Moment hierarchy for the transverse-field Ising antiferromagnet on the Shastry–Sutherland lattice with centred triangles, J = (1, 1, 1, 1), h = 1

Spins 1/2 with Pauli matrices X, Y, Z sit on the infinite Shastry–Sutherland lattice with centred triangles. Its 2D cell has eight sites (A1 to A4, B1 to B4), and A2(0,−1) is A2 shifted by (0,−1) cells. Each cell's 22 bonds form four symmetry classes:
class 1, J₁ = 1: A1–A2, A1–A2(0,−1), A1–A3, A1–A3(1,0), A2–A4, A2–A4(1,0), A3–A4, A3–A4(0,−1) (making a connected net)
class 2, J₂ = 1: A1–A4, A2–A3(1,1) (making dimers)
class 3, J₃ = 1: A1–B3, A2–B1, A3–B2, A4–B4 (spokes, making dimers)
class 4, J₄ = 1: A1–B1, A1–B2, A2–B3(0,1), A2–B4(1,0), A3–B3(−1,0), A3–B4(0,−1), A4–B1, A4–B2 (spokes, making squares)
H = Σ J ZᵢZⱼ − h Σ Xᵢ counts each bond once, with h = 1. Bound the ground-state energy per site, e.

Bounds and proved ranges are rounded outwards (lower ends down, upper ends up). Gaps and percentages come from the printed numbers.

Let z₁, z₂, z₃, z₄ be the means of ⟨ZZ⟩ over each class and x(A), x(B) those of ⟨X⟩ over each letter's sites. Then e = z₁ + 0.25 z₂ + 0.5 z₃ + z₄ − 0.5 x(A) − 0.5 x(B). Squares give a first bound. Products are symmetrized, so that anticommuting strings cancel, and a string outside H is bounded by ±1.
Call A1 site 0 and A2, A3, A2(0,−1), A3(1,0), A4, B3, B1, B2 sites 1 to 8, with T₁ = Z₀Z₁+Z₀Z₂+Z₀Z₃+Z₀Z₄, T₂ = Z₀Z₅, T₃ = Z₀Z₆, T₄ = Z₀Z₇+Z₀Z₈ and T₅ = X₀. For V = −1.39 − 0.2 T₁ + 0.13 T₂ − 0.04 T₄ + T₅,
  0 ≤ V² = 1.9321 + 0.556 T₁ − 0.3614 T₂ + 0.1112 T₄ − 2.78 T₅ + 0.04 T₁² − 0.052 T₁T₂ + 0.016 T₁T₄ − 0.4 T₁T₅ + 0.0169 T₂² − 0.0104 T₂T₄ + 0.26 T₂T₅ + 0.0016 T₄² − 0.08 T₄T₅ + T₅².
On average T₁ = 4z₁, T₂ = z₂, T₄ = 2z₄, T₅ = x(A), T₁² ≤ 14 + 2z₂, T₁T₂ ≥ −2 + 2z₁, T₁T₄ ≤ 6 + 2z₃, T₁T₅ = 0, T₂² = 1, T₂T₄ = 2z₄, T₂T₅ = 0, T₄² ≤ 4, T₄T₅ = 0 and T₅² = 1, so 2.12 z₁ − 0.2814 z₂ + 0.032 z₃ + 0.2016 z₄ − 2.78 x(A) ≥ −3.7154.
Call B1 site 0 and A2, A1, A4 sites 1 to 3, with T₁ = Z₀Z₁, T₂ = Z₀Z₂+Z₀Z₃ and T₃ = X₀. For V = −1.55 − 0.99 T₁ − 0.97 T₂ + T₃,
  0 ≤ V² = 2.4025 + 3.069 T₁ + 3.007 T₂ − 3.1 T₃ + 0.9801 T₁² + 1.9206 T₁T₂ − 1.98 T₁T₃ + 0.9409 T₂² − 1.94 T₂T₃ + T₃².
On average T₁ = z₃, T₂ = 2z₄, T₃ = x(B), T₁² = 1, T₁T₂ = 2z₁, T₁T₃ = 0, T₂² = 2 + 2z₂, T₂T₃ = 0 and T₃² = 1, so 3.8412 z₁ + 1.8818 z₂ + 3.069 z₃ + 6.014 z₄ − 3.1 x(B) ≥ −6.2644.
Multiplying by 0.1799 and 0.1602 and adding gives e ≥ −1.67196 + R, with the remainder R = 0.00326 z₁ − 0.00085 z₂ + 0.00259 z₃ + 0.00029 z₄ + 0.00013 x(A) − 0.00338 x(B) (rounded away from zero). Since z₁ ≥ −1, z₂ ≤ 1, z₃ ≥ −1, z₄ ≥ −1, x(A) ≥ −1 and x(B) ≤ 1, R ≥ −0.0105. So e ≥ −1.6825.

Any state bounds e from above. These repeat a unit along the given cell vectors, perhaps with commuting or disjoint gates on top, so that interval arithmetic can evaluate them on the infinite lattice.
optimized unit | repeated by | e ≤
eight unentangled spins | (1,0) (0,1) | −1.5244
eight spins with 22 commuting gates exp(−iθSᶻSᶻ), one a bond, in local axes | (1,0) (0,1) | −1.5322
one 16-site cluster | (1,1) (1,−1) | −1.5313
one 16-site cluster joined by three 4-site gates | (1,1) (1,−1) | −1.5332

The matrix ⟨P†Q⟩ over any list of operators is positive semidefinite in every state. A ground state averaged over symmetries keeps its energy, so entries can be equated under translations and 8 point operations, and many vanish or coincide by spin symmetries and time reversal. Optimizing over the remaining entries, or moments, is a semidefinite program, whose dual certificate is verified in interval arithmetic. Lists are centred on A1 and B1, with 1 included, and reach is the sum of an operator's sites' distances from the centre, in bonds. For example, with A1, A2, A4, B3 as sites 0 to 3, the matrix's real part includes
P \ Q | Z₀ | Z₁ | Z₂ | Z₃ | iY₀
Z₀ | 1 | z₁ | z₂ | z₃ | x(A)
Z₁ | z₁ | 1 | z₁ | ⟨Z₁Z₃⟩ | 0
Z₂ | z₂ | z₁ | 1 | ⟨Z₂Z₃⟩ | 0
Z₃ | z₃ | ⟨Z₁Z₃⟩ | ⟨Z₂Z₃⟩ | 1 | 0
iY₀ | x(A) | 0 | 0 | 0 | 1

rung | operators added (how many at each centre) | moments | e ≥ | relative gap to −1.5332 | seconds
1 | X, Y, Z to reach 1 (27+12); H's own bond strings to reach 1 (8+3) | 74 | −1.5828 | 3.2% | <0.1
2 | X, Y, Z to reach 2 (84+51); H's own bond strings to reach 3 (40+21) | 496 | −1.5739 | 2.7% | 0.2
3 | other Pauli strings on bonds to reach 1 (64+24) | 1117 | −1.5389 | 0.37% | 0.8
4 | X, Y, Z to reach 3 (171+123); H's own bond strings to reach 6 (138+97); other Pauli strings on bonds to reach 2 (136+48) | 4197 | −1.5365 | 0.22% | 25

Starting from rung 3's −1.5389, each group of operators is either dropped or extended by one shell, and the extensions' gains were used to choose rung 4:
operators | e ≥ if dropped | next reach (how many) | moments | e ≥ if extended
X, Y, Z | −1.5441 | 3 (171+123) | 1946 | −1.5383
H's own bond strings | −1.5411 | 4 (64+36) | 1422 | −1.5379
other Pauli strings on bonds | −1.5739 | 2 (136+48) | 1905 | −1.5371
Dropping other Pauli strings on bonds costs most, 0.035 or 614% of that rung's gap. Of the extensions that were run, that of other Pauli strings on bonds gains most, 0.0018 or 32% of that rung's gap.

Rung 4 raises the −1.6825 worked out above to −1.5365, with a separate certificate that isn't printed. So −1.5365 ≤ e ≤ −1.5332, which is 0.0088 to 0.0121 below the unentangled state's −1.5244. Diagonalizing 16 sites with periods (1,1) (1,−1) gives an uncertified −1.5337. Minimizing and maximizing a mean under rung 3 and e ≤ −1.5332 bounds it too.
symmetry-averaged mean | rung 4, uncertified | best trial state | proved range
z₁ | −0.878 | −0.894 | −0.933 to −0.786
z₂ | 0.871 | 0.891 | 0.755 to 0.930
z₃ | 0.598 | 0.619 | not run
z₄ | −0.639 | −0.648 | not run
x(A) | 0.329 | 0.309 | not run
x(B) | 0.743 | 0.738 | 0.653 to 0.822
ZZ on A1–B4(1,−1) (2 steps) | 0.616 | not run | 0.482 to 0.716
ZZ on A1–B1(0,−1) (2 steps) | −0.607 | not run | −0.710 to −0.467
ZZ on A1–B1(1,0) (3 steps) | −0.611 | not run | −0.714 to −0.457
ZZ on A1–B1(−1,0) (3 steps) | −0.610 | not run | not run
ZZ on A1–B3(1,1) (4 steps) | 0.612 | not run | not run

At other values of h, rung 3 and a state with commuting gates, its repeating unit and angles chosen afresh for each row, give these bounds, beside some of the rung's uncertified means:
h | e ≥ | e ≤ | relative gap | x(A) | x(B) | ZZ on A1–B4(1,−1)
0.25 | −1.2694 | −1.2693 | 0.0079% | 0.06 | 0.24 | 0.97
0.5 | −1.3262 | −1.3257 | 0.038% | 0.14 | 0.46 | 0.88
0.75 | −1.4173 | −1.4149 | 0.17% | 0.23 | 0.62 | 0.75
1.25 | −1.6869 | −1.6737 | 0.79% | 0.46 | 0.82 | 0.47
1.5 | −1.8575 | −1.8366 | 1.1% | 0.57 | 0.88 | 0.35
2 | −2.2562 | −2.2222 | 1.5% | 0.79 | 0.94 | 0.16